Ising model on the simple cubic lattice, with J₁, J₃, J₄ and h

The infinite simple cubic lattice consists of the integer points (x, y, z), with metric R² = x² + y² + z². Each site has a spin σ = ±1, and H = Σ J σᵢσⱼ − Σ h σᵢ, counting each pair once, with couplings labelled by symmetry class.

class | R² | example | pairs per site
1 | 1 | (0,0,0) to (1,0,0) | 3
3 | 3 | (0,0,0) to (1,1,1) | 4
4 | 4 | (0,0,0) to (2,0,0) | 3

Bound the ground-state energy per site, E₀, for (J₁, J₃, J₄, h) = (4, 2, 1, 38), (5, 1, 5, 6), (−20, 7, 2, 10), (3, −1, −1, 11), (−1, −1, 1, 4), (−3, 1, −1, 1), (5, −1, 2, 3) and (6, −2, 1, 4).

With spatial averages M = ⟨σ⟩ and C = ⟨σᵢσⱼ⟩, the energy per site is E = 3J₁C₁ + 4J₃C₃ + 3J₄C₄ − hM. An inequality that holds in every state of a small cluster can be averaged over all the cluster's symmetry images. That makes it a linear constraint on these moments in any configuration, periodic or not. Below, a, b, c, … are the values on a cluster's sites, in order, and brackets give the classes of their pairs. Each step adds a constraint that the last optimum violates, and minimizes E again. The steps were picked from a wider search, with the final certificate known.

For (4, 2, 1, 38), E = −38M + 12C₁ + 8C₃ + 3C₄. Term by term, E ≥ −61 at the moments (M, C₁, C₃, C₄) = (1, −1, −1, −1).
On the pair a (0,0,0), b (1,0,0) [in class 1], L₁ = ⟨(1−a)(1−b)⟩ = 1 − 2M + C₁ ≥ 0. It was −2 at the last optimum; now linear programming gives E ≥ −37 at (1, 1, −1, −1).
On (0,0,0), (1,1,1) [in class 3], L₂ = ⟨(1−a)(1−b)⟩ = 1 − 2M + C₃ ≥ 0. It was −2; now E ≥ −23 at (0, −1, −1, −1).
On the triangle a (0,0,0), b (2,0,0), c (1,1,1) [ac, bc in class 3; ab in 4], ⟨(a+b+c)²⟩ = 3 + 4C₃ + 2C₄ ≥ 1, as the sum is odd, so L₃ = 1 + 2C₃ + C₄ ≥ 0. It was −2; now E ≥ −22 at (1/2, 0, 0, −1).
On (0,0,0), (2,0,0) [in class 4], L₄ = ⟨(1−a)(1−b)⟩ = 1 − 2M + C₄ ≥ 0. It was −1; now E ≥ −61/3 at (1/3, −1/3, −1/3, −1/3).
On the tetrahedron a (−1,0,0), b (1,0,0), c (0,−1,1), d (0,1,1) [ac, ad, bc, bd in 3; ab, cd in 4], ⟨(a+b+c+d−1)²⟩ = 5 − 8M + 8C₃ + 4C₄ ≥ 1, so L₅ = 1 − 2M + 2C₃ + C₄ ≥ 0. It was −2/3; now E ≥ −19 at (1/2, 0, 0, 0).
The certificate is E + 19 = 12L₁ + 4L₂ + L₄ + 2L₅, in which no term is negative. From above, a search of periodic cells suggests σ = −1 only where x + y − z ≡ 0 mod 4 (4-site cell). Per cell 6 of 12, 8 of 16 and 6 of 12 pairs are antiparallel, which matches the optimum, so E₀ = −19.
Relative to the ordering energy (a uniformly random configuration’s energy minus this one’s), 19, the gap went 221%, 95%, 21%, 16%, 7.0%, 0, and dropping one constraint reopens it to 105% (L₁), 21% (L₂), 11% (L₄) or 7.0% (L₅). For general couplings the multipliers are 3J₁ on L₁, (h − 6J₁ − 6J₄)/2 on L₂, (6J₄ + h − 6J₁ − 8J₃)/4 on L₄ and (6J₁ + 8J₃ + 6J₄ − h)/4 on L₅. Varying h alone, the proof holds for 34 ≤ h ≤ 46. Below 34 the structure is beaten by σ = −1 only where x + y + z ≡ 0 mod 2 (2-site cell, rock-salt order), with moments (0, −1, −1, 1). Above 46 it is beaten by σ = +1 everywhere, with moments (1, 1, 1, 1).

For (5, 1, 5, 6), E = −6M + 15C₁ + 4C₃ + 15C₄. With L₁ to L₅, E ≥ −30 at (0, −1, 0, −1).
On (0,0,0), (1,0,0), (2,0,0) [ab, bc in 1; ac in 4], (a+b+c)² ≥ 1 gives L₆ = 1 + 2C₁ + C₄ ≥ 0. It was −2; now E ≥ −15 at (0, 0, 0, −1).
The certificate is E + 15 = L₄ + 2L₅ + (15/2)L₆ + (9/2)(1 + C₄). Take σ = −1 only where x + y − z ≡ 0, 1 mod 4 (4-site cell). Per cell 6 of 12, 8 of 16 and 12 of 12 pairs are antiparallel, which matches the optimum, so E₀ = −15.
Relative to the ordering energy, 15, the gap went 100%, 0, and dropping one constraint reopens it to 6.7% (L₄) or 100% (L₆). Dropping just L₅ costs nothing. As M = −(1/2)L₄ + (1/2)(1 + C₄), any configuration within ε of E₀ has −(1/2)ε ≤ M ≤ (1/9)ε.

For (−20, 7, 2, 10), E = −10M − 60C₁ + 28C₃ + 6C₄. With L₁ to L₆, E ≥ −82 at (0, 1, −1, 1).
On the tetrahedron a (1,1,0), b (1,0,0), c (0,0,0), d (0,0,1) [ab, bc, cd in 1; da in 3], one of a = b, b = c, c = d, d ≠ a must fail. Their failure rates obey 3(1 − C₁)/2 + (1 + C₃)/2 ≥ 1, or L₇ = 2 − 3C₁ + C₃ ≥ 0. It was −2; now E ≥ −46 at (0, 2/3, 0, −1).
On the sites of L₆, (a−b+c)² ≥ 1 gives L₈ = 1 − 2C₁ + C₄ ≥ 0. It was −4/3; now E ≥ −222/5 at (2/5, 3/5, −1/5, 1/5).
On a (0,0,−1), b (1,−1,0), c (1,0,0), d (2,0,0), e (0,1,0), f (1,1,0), g (0,0,1) [bc, cd, cf, ef in 1; ac, ae, bd, ce, cg, df, eg in a further class 2, with R² = 2; ab, af, bg, fg in 3; ag, bf in 4; ad, be, de, dg in a further class 5, with R² = 5], ⟨(a+b−c+d−e+2f+g−1)²⟩ = 11 − 8M − 12C₁ + 12C₃ + 6C₄ ≥ 1, so L₉ = 5 − 4M − 6C₁ + 6C₃ + 3C₄ ≥ 0. It was −4/5; now E ≥ −43 at (1/2, 2/3, 0, 1/3).
On a (−1,0,0), b (0,0,0), c (1,0,0), d (0,1,0), e (0,1,1), add these lines, whose means follow the arrows:
  b − (a + c + e) → −2M
  −(ab + bc + bd + de) → −4C₁
  ae + ce → 2C₃
  ac → C₄
Over 2⁵ states the least sum is −3, so L₁₀ = 3 − 2M − 4C₁ + 2C₃ + C₄ ≥ 0. It was −1/3; now E ≥ −128/3 at (1/3, 5/9, −1/3, 5/9).
The certificate is E + 128/3 = (2/3)L₂ + (46/3)L₇ + (5/3)L₉ + L₁₀. Take σ = −1 only where z ≡ 0 mod 3 (3-site cell). Per cell 2 of 9, 8 of 12 and 2 of 9 pairs are antiparallel, which matches the optimum, so E₀ = −128/3.
Relative to the ordering energy, 128/3, the gap went 92%, 7.8%, 4.1%, 0.78%, 0, and dropping one constraint reopens it to 0.78% (L₂), 69% (L₇), 3.1% (L₉) or 0.78% (L₁₀). The simpler choice of σ = −1 only where z ≡ 0 mod 2 (2-site cell) has moments (0, 1/3, −1, 1), so the certificate's nonzero term is L₁₀ = 2/3, and it lies 2/3 above the lower bound.

For (3, −1, −1, 11), E = −11M + 9C₁ − 4C₃ − 3C₄. With L₁ to L₁₀, E ≥ −16 at (0, −1, 1, 1).
On the tetrahedron a (1,1,0), b (0,0,1), c (0,0,0), d (1,0,0) [bc, cd, da in 1; ab in 3], one of a = b, b ≠ c, c ≠ d, d ≠ a must fail. Their failure rates obey (1 − C₃)/2 + 3(1 + C₁)/2 ≥ 1, or L₁₁ = 2 + 3C₁ − C₃ ≥ 0. It was −2; now E ≥ −41/3 at (1/3, −1/3, 1, 1).
On a (0,0,0), b (1,0,0), c (0,1,0), d (0,0,1), e (1,1,1) [ab, ac, ad in 1; bc, bd, be, cd, ce, de in 2; ae in 3], ⟨(2a+b+c+d−e−1)²⟩ = 9 − 8M + 12C₁ − 4C₃ ≥ 1, so L₁₂ = 2 − 2M + 3C₁ − C₃ ≥ 0. It was −2/3; now E ≥ −25/2 at (1/2, 0, 1, 1).
The certificate is E + 25/2 = (15/4)L₁ + (7/4)L₁₂ + (9/4)(1 − C₃) + 3(1 − C₄). Take σ = −1 only at (0,0,0), with periods (1,1,1), (1,−1,1), (−1,1,1) (4-site cell). Per cell 6 of 12, 0 of 16 and 0 of 12 pairs are antiparallel, which matches the optimum, so E₀ = −25/2.
Relative to the ordering energy, 25/2, the gap went 28%, 9.3%, 0, and dropping one constraint reopens it to 20% (L₁) or 9.3% (L₁₂). For general couplings the multipliers are (3h − 6J₁)/4 on L₁, (6J₁ − h)/4 on L₁₂, (h − 6J₁ − 16J₃)/4 on (1 − C₃) and −3J₄ on (1 − C₄). Varying h alone, the proof holds for 6 ≤ h ≤ 18. Below 6 the structure is beaten by σ = −1 only where y + z ≡ 0 mod 2 (2-site cell), with moments (0, −1/3, 1, 1). Above 18 it is beaten by σ = +1 everywhere, with moments (1, 1, 1, 1).

For (−1, −1, 1, 4), E = −4M − 3C₁ − 4C₃ + 3C₄. With L₁ to L₁₂, E ≥ −8 at (1, 1, 1, 1).
The certificate is E + 8 = 2L₄ + L₈ + (1 − C₁) + 4(1 − C₃). Take σ = +1 everywhere. Per cell 0 of 3, 0 of 4 and 0 of 3 pairs are antiparallel, which matches the optimum, so E₀ = −8.
Relative to the ordering energy, 8, dropping one constraint reopens the gap to 13% (L₄) or 25% (L₈). As C₄ = 1 + L₈ − 2(1 − C₁), and C₄ ≤ 1 always, any configuration within ε of E₀ has 1 − 2ε ≤ C₄ ≤ 1.

For (−3, 1, −1, 1), E = −M − 9C₁ + 4C₃ − 3C₄. With L₁ to L₁₂, E ≥ −10 at (0, 1/3, −1, 1).
The certificate is E + 10 = (1/2)L₂ + 3L₇ + (1/2)(1 + C₃) + 3(1 − C₄). Take σ = −1 only where z ≡ 0 mod 2 (2-site cell). Per cell 2 of 6, 8 of 8 and 0 of 6 pairs are antiparallel, which matches the optimum, so E₀ = −10.
Relative to the ordering energy, 10, dropping one constraint reopens the gap to 50% (L₇). Dropping just L₂ costs nothing. The simpler choice of σ = +1 everywhere has moments (1, 1, 1, 1), so the certificate's nonzero term is 1 + C₃ = 2, and it lies (1/2)·2 = 1 above the lower bound.

For (5, −1, 2, 3), E = −3M + 15C₁ − 4C₃ + 6C₄. With L₁ to L₁₂, E ≥ −56/5 at (1/5, −1/5, 1, −3/5).
On the sites of L₃, (a+b−c)² ≥ 1 gives L₁₃ = 1 − 2C₃ + C₄ ≥ 0. It was −8/5; now E ≥ −19/2 at (0, −1/2, 1/2, 0).
On the sites of L₉, ⟨(b+c+d+e+2f−a−g−1)²⟩ = 11 − 8M + 12C₁ − 12C₃ + 6C₄ ≥ 1, so L₁₄ = 5 − 4M + 6C₁ − 6C₃ + 3C₄ ≥ 0. It was −1; now E ≥ −9 at (0, −5/9, 1/3, 1/9).
On a (1,1,−1), b (0,0,0), c (1,0,0), d (2,0,0), e (0,1,0), f (1,1,0), g (2,1,0), k (0,2,0), l (1,2,0), m (2,2,0), o (1,1,1), add:
  a + o − (b + c + d + e + g + k + l + m) → −6M
  3(af + fo) + 2(cf + ef + fg + fl) + bc + be + cd + dg + ek + gm + kl + lm → 22C₁
  −(ab + ad + ak + am + bo + do + ko + mo) → −8C₃
  2ao + bd + bk + cl + dm + eg + km → 8C₄
  ce + cg + el + gl − (bf + df + fk + fm) → 0, in class 2
Over 2¹¹ states the least sum is −12, so L₁₅ = 6 − 3M + 11C₁ − 4C₃ + 4C₄ ≥ 0. It was −1; now E ≥ −8 at (1/3, −1/3, 0, −1/3).
The certificate is E + 8 = 2L₆ + L₁₅. Take σ = −1 only where x + y − z ≡ 0 mod 3 (3-site cell). Per cell 6 of 9, 6 of 12 and 6 of 9 pairs are antiparallel, which matches the optimum, so E₀ = −8.
Relative to the ordering energy, 8, the gap went 40%, 19%, 13%, 0, and dropping one constraint reopens it to 24% (L₆) or 13% (L₁₅). The simpler choice of σ = −1 only where x + y + z ≡ 0 mod 2 (2-site cell, rock-salt order) has moments (0, −1, −1, 1), so the certificate's nonzero term is L₁₅ = 3, and it lies 3 above the lower bound.

For (6, −2, 1, 4), E = −4M + 18C₁ − 8C₃ + 3C₄. With L₁ to L₁₅, E ≥ −179/15 at (0, −22/45, 8/15, 17/45).
On (1,2,0), (0,0,1), (2,1,2) [all pairs in a further class 6, with R² = 6], (a+b+c)² ≥ 1 gives 1 + 3C₆ ≥ 0. On the square a (0,0,0), b (1,0,0), c (0,1,0), d (1,1,0) [ab, ac, bd, cd in 1; ad, bc in 2], ⟨(a+b+c+d−1)²⟩ = 5 − 8M + 8C₁ + 4C₂ ≥ 1, so 1 − 2M + 2C₁ + C₂ ≥ 0. On a (0,0,0), b (1,0,0), c (2,0,0), d (0,1,1), e (1,1,1) [ab, bc, de in 1; ad, be in 2; ae, bd, ce in 3; ac in 4; cd in 6], ⟨(a+b+c−d−e)²⟩ = 5 + 6C₁ − 6C₃ + 2C₄ − 4C₂ − 2C₆ ≥ 1, so 2 + 3C₁ − 3C₃ + C₄ − 2C₂ − C₆ ≥ 0. Adding these three with weights 1, 6 and 3 cancels C₂ and C₆ and leaves L₁₆ = 13 − 12M + 21C₁ − 9C₃ + 3C₄ ≥ 0. It was −14/15; now E ≥ −793/67 at (−7/67, −95/201, 39/67, 61/201).
On a (0,0,0), b (1,0,0), c (2,0,0), d (0,1,0), e (1,1,0) [ab, ad, bc, be, de in 1; ae, bd, ce in 2; ac in 4; cd in 5], ⟨(a+b+c+d+e)²⟩ = 5 + 10C₁ + 2C₄ + 6C₂ + 2C₅ ≥ 1, so 2 + 5C₁ + C₄ + 3C₂ + C₅ ≥ 0. On a (0,0,0), b (1,0,0), c (2,0,0), d (0,1,1), e (1,1,1) [ab, bc, de in 1; ad, be in 2; ae, bd, ce in 3; ac in 4; cd in 6], ⟨(a+b+c−d−e)²⟩ = 5 + 6C₁ − 6C₃ + 2C₄ − 4C₂ − 2C₆ ≥ 1, so 2 + 3C₁ − 3C₃ + C₄ − 2C₂ − C₆ ≥ 0. On a (−1,−1,−1), b (0,0,0), c (1,0,0), d (0,1,0), e (0,0,1) [bc, bd, be in 1; cd, ce, de in 2; ab in 3; ac, ad, ae in 6], ⟨(a+b+c+d+e)²⟩ = 5 + 6C₁ + 2C₃ + 6C₂ + 6C₆ ≥ 1, so 2 + 3C₁ + C₃ + 3C₂ + 3C₆ ≥ 0. On a (0,0,0), b (2,0,0), c (1,1,0), d (2,1,0), e (0,0,1) [ae, bd, cd in 1; ac, bc in 2; ce in 3; ab in 4; ad, be in 5; de in 6], ⟨(b+c+d−a−e)²⟩ = 5 + 6C₁ − 2C₃ − 2C₄ − 4C₅ − 2C₆ ≥ 1, so 2 + 3C₁ − C₃ − C₄ − 2C₅ − C₆ ≥ 0. Adding these four with weights 6, 21, 8 and 3 cancels C₂, C₅ and C₆ and leaves 76 + 126C₁ − 58C₃ + 24C₄ ≥ 0, or L₁₇ = 38 + 63C₁ − 29C₃ + 12C₄ ≥ 0. It was −336/67; now E ≥ −11 at (0, −2/3, 0, 1/3).
The certificate is E + 11 = (1/6)L₁₁ + (1/3)L₁₆ + (1/6)L₁₇. Take σ = −1 only where y + z ≡ 0 mod 2 (2-site cell). Per cell 4 of 6, 0 of 8 and 0 of 6 pairs are antiparallel, and the moments are (0, −1/3, 1, 1), so E₀ = −11.
Relative to the ordering energy, 11, the gap went 8.5%, 7.6%, 0, and dropping one constraint reopens it to 2.4% (L₁₆) or 7.6% (L₁₇). Dropping just L₁₁ costs nothing. The simpler choice of σ = +1 everywhere has moments (1, 1, 1, 1), so the certificate's nonzero terms are L₁₁ = 4, L₁₆ = 16 and L₁₇ = 84, and it lies (1/6)·4 + (1/3)·16 + (1/6)·84 = 20 above the lower bound.

The searches whose results were kept took 1 s.